A donor and its image at an impenetrable interface

Let r₁ and r₂ be the distances from z = −3 and z = 3 on the axis. An electron is kept to z > 0, with ψ = 0 on the boundary and H = −½∇² + 0.25/r₁ − 1/r₂ (its own image is neglected), in effective atomic units. Enclose E, the lowest level with L_z = 1, in the 3D continuum.

Bounds are rounded outwards (lower ones down, upper ones up), as are the least and greatest ratios before they are added. Gaps come from the printed numbers.

Removing the wall and the repulsion gives E ≥ −1/8.

With ξ, η = (r₁ ± r₂)/6 and ψ = (x + iy) f(ξ)g(η), 2r₁r₂(H − ε)ψ/ψ = α(ξ) + β(η), where
  αf = (1 − ξ²)f″ − 4ξf′ − (18εξ² + 4.5ξ)f,
  βg = (η² − 1)g″ + 4ηg′ + (18εη² − 7.5η)g.
For positive f and g that vanish at the wall, min α + min β ≥ 0 proves E ≥ ε, and max α + max β ≤ 0 proves E ≤ ε, since (H − ε)ψ/ψ then has one sign (Barta). Write ε = −p²/18. Put t = (ξ − 1)/(ξ + 1) in f and η = 1 − t in g, with derivatives in t from now on. The form f = e^(−pξ)(ξ + 1)^σ u(t), with σ = 2.25/p − 2, keeps α bounded. When a quotient's numerator and denominator are expanded in t^j(1 − t)^(n − j), it is a weighted mean of the ratios of their coefficients.

At p = 1.16:
  841αu = −(841t − 1682t² + 841t³)u″ − (1682 − 5685.74t + 101.5t²)u′ + (1350.8896 + 47.6875t)u,
  u = 1,
  α = (1350.8896 + 47.6875t)/841,
  with ratios 1350.8896/841 ≈ 1.606, 1398.5771/841 ≈ 1.663.
  βg = −(2t − t²)g″ − (4 − 4t)g′ − (8.8456 − 10.1912t + 1.3456t²)g, and a finite β needs g″(1) = 0,
  g = (1 − t)(22 − 18t + 10t² − 3t⁴ + 2t⁵) = 22 − 40t + 28t² − 10t³ − 3t⁴ + 5t⁵ − 2t⁶,
  β = (−34.6032 + 47.4272t − 117.5008t² + 250.1328t³ − 246.9192t⁴ + 59.7352t⁵ + 24.4192t⁶ − 2.6912t⁷)/(22 − 18t + 10t² − 3t⁴ + 2t⁵),
  with ratios −34.6032/22 ≈ −1.573, −194.7952/136 ≈ −1.432, −559.6048/364 ≈ −1.537, −837.0752/550 ≈ −1.522, −683.964/507 ≈ −1.349, −370.4928/285 ≈ −1.300, −141.5/91 ≈ −1.555, −20/13 ≈ −1.538.
Since 1.60 − 1.58 > 0, E ≥ −0.07476.

At p = 1.13:
  12769αu = −(12769t − 25538t² + 12769t³)u″ − (25538 − 83479.88t + 226t²)u′ + (16786.1161 + 112t)u,
  u = 1,
  α = (16786.1161 + 112t)/12769,
  with ratios 16786.1161/12769 ≈ 1.315, 16898.1161/12769 ≈ 1.323.
  βg = −(2t − t²)g″ − (4 − 4t)g′ − (8.7769 − 10.0538t + 1.2769t²)g,
  g = (1 − t)(17 − 14t + 8t² − t³ − t⁴ + t⁵) = 17 − 31t + 22t² − 9t³ + 2t⁵ − t⁶,
  β = (−25.2073 + 29.7912t − 60.6757t² + 117.0839t³ − 121.4921t⁴ + 36.4462t⁵ + 11.3307t⁶ − 1.2769t⁷)/(17 − 14t + 8t² − t³ − t⁴ + t⁵),
  with ratios −25.2073/17 ≈ −1.483, −146.6599/105 ≈ −1.397, −411.2818/281 ≈ −1.464, −621.6821/424 ≈ −1.466, −546.345/390 ≈ −1.401, −314.769/219 ≈ −1.437, −113/70 ≈ −1.614, −14/10 ≈ −1.400.
Since 1.33 − 1.39 < 0, E ≤ −0.07093.

Polynomials fitted to flatten α and β do better, and are checked exactly. Numerical solutions guide the fits and each ε. The ranges are taken at ε ≈ E, and gaps are relative to the free level's binding 1/8 for charge 1.
degree | range of α | range of β | lower | upper | relative gap | seconds
2 | 2.1e-6 | 8.8 | −0.17 | −0.01 | 1.3 | 0.2
3 | 1.1e-7 | 1.1 | −0.081 | −0.063 | 0.14 | 0.1
4 | 1.1e-8 | 0.69 | −0.079 | −0.067 | 0.096 | 0.2
6 | 1.6e-10 | 0.032 | −0.07297 | −0.07250 | 0.0038 | 0.1
8 | 3.8e-12 | 0.0016 | −0.072756 | −0.072732 | 1.9e-4 | 0.1
11 | 2.8e-14 | 1.5e-5 | −0.07274439 | −0.07274417 | 1.8e-6 | 0.2
15 | 5.2e-15 | 2.3e-8 | −0.07274427743 | −0.07274427709 | 2.7e-9 | 0.2
α and β approach the separation constants 1.464 and −1.464 (uncertified).

Varying the nucleus's z:
nucleus's z | lower | upper
2.1 | −0.05650 | −0.05649
2.7 | −0.06750 | −0.06749
3 | −0.07275 | −0.07274
4.2 | −0.08935 | −0.08934